Delsarte–Yudin bounds for 34 particles on the sphere S⁷ with the flat-topped repulsion exp(−(r/1.2)³)

N = 34 classical particles lie on the unit sphere in ℝ⁸, and r is the chord between two. The energy E sums exp(−(r/1.2)³) over all 561 pairs, and E₀ is its minimum. Particles may coincide.

Bounds are rounded outwards (lower ones down, upper ones up). Gaps and the slack on the trial come from the printed bounds, and shares of the slack are rounded so that they add up.

Write exp(−(r/1.2)³) as f(t), with t = x·y = 1 − r²/2. The zonal polynomials of S⁷ are P₁ = t, P₂ = (8t² − 1)/7, P₃ = (10t³ − 3t)/7, P₄ = (40t⁴ − 20t² + 1)/21, P₅ = (56t⁵ − 40t³ + 5t)/21, … By the addition theorem, each structure factor S_k = 1 + (1/17) Σ_pairs P_k(t) is a sum of squares. For h = Σ c_k P_k,
E = 578 c₀ − 17 h(1) + Σ_pairs (f − h) + 17 Σ_(k≥1) c_k S_k,
so E₀ ≥ 578 c₀ − 17 h(1) if h ≤ f and c₁, c₂, … ≥ 0. Numerically f = 0.249 + 0.511 P₁ + 0.356 P₂ + 0.0474 P₃ − 0.0773 P₄ − 0.0553 P₅ − 0.0180 P₆ + … The negative P₄ term rules out h = f.

Linear programs find h, and interval arithmetic proves h ≤ f. The dual optimum (uncertified) gives a particle w partners at each contact point t, and its first negative S_k shows the least degree worth trying next.
degree | t (w) with w ≥ 0.01 | f(t) | lower bound | next S_k ≤ −0.002 (k ≤ 14) | seconds
1 | −0.03 (33) | 0.181 | 101.2 | S₂ = −3.7 | 0.03
2 | −1 (2.9), 0.051 (29.8), 1 (0.32) | 0.01, 0.22, 1 | 117.664 | S₃ = −2.2 | 0.02
3 | −1 (2.1), 0 (29.8), 1 (1.1) | 0.01, 0.195, 1 | 117.895 | – | 0.03

The best of 300 descents puts the particles on 16 sites, to within r = 0.02: 2 sites holding 3 and 14 sites holding 2. Pairs of sites lie at t = −0.998 (×2), −0.997 (×6), −0.062 (×1), −0.027 (×24), −0.004 (×2), 0.002 (×60), 0.029 (×24), 0.070 (×1). Its S_k start 0.0017, 0.053, 0.11, 5.7, 0.090, 3.6. Its verified energy gives 117.895 ≤ E₀ ≤ 118.226. Random positions average 139.56, so the correlation energy (the amount that the upper bound saves) is 21.33. Relative to the correlation energy, the gap is 80% at degree 1, 2.6% at 2 and 1.6% at 3.

A short certificate is exactly
h = 0.2333 + 0.483 P₁ + 0.271 P₂ + 0.012 P₃,
with h ≤ f proved on 17 subintervals. It has h(1) = 0.9993 against f(1) = 1, so E₀ ≥ 117.859. Its slack on the trial is 0.367. From unrounded values, the S_k supply 76.4% of that, including S₁ (3.7%), S₂ (66.7%) and S₃ (6.0%). The table shares out the rest, assigning the trial's pairs to the nearest local minimum of f − h.
t | P₁, P₂, P₃ | f | h | pairs | share of slack
−1 | −1, 1, −1 | 0.0098 | 0.0093 | 36 | 7.9%
0.0002 | 0.0002, −0.143, −9×10⁻⁵ | 0.1947 | 0.1947 | 505 | 11.9%
1 | 1, 1, 1 | 1.0000 | 0.9993 | 20 | 3.8%

The same h gives E₀ ≥ 0.11665N² − 0.49965N for every N.
N | lower | trial's sites × occupancy | upper
32 | 103.4608 | 16×2 | 103.4921
33 | 110.543 | 1×3 + 15×2 | 110.764
34 | 117.859 | 2×3 + 14×2 | 118.226
35 | 125.408 | 3×3 + 13×2 | 125.879
36 | 133.191 | 4×3 + 12×2 | 133.723

Must particles come close? If all pairs have r ≥ r₀, h ≤ f is only needed there, and degree 14 gives E ≥ 117.924 for r₀ = 0.05, E ≥ 118.006 for r₀ = 0.1 and E ≥ 118.305 for r₀ = 0.2. The last exceeds the upper bound, so every ground state has a pair with r < 0.2.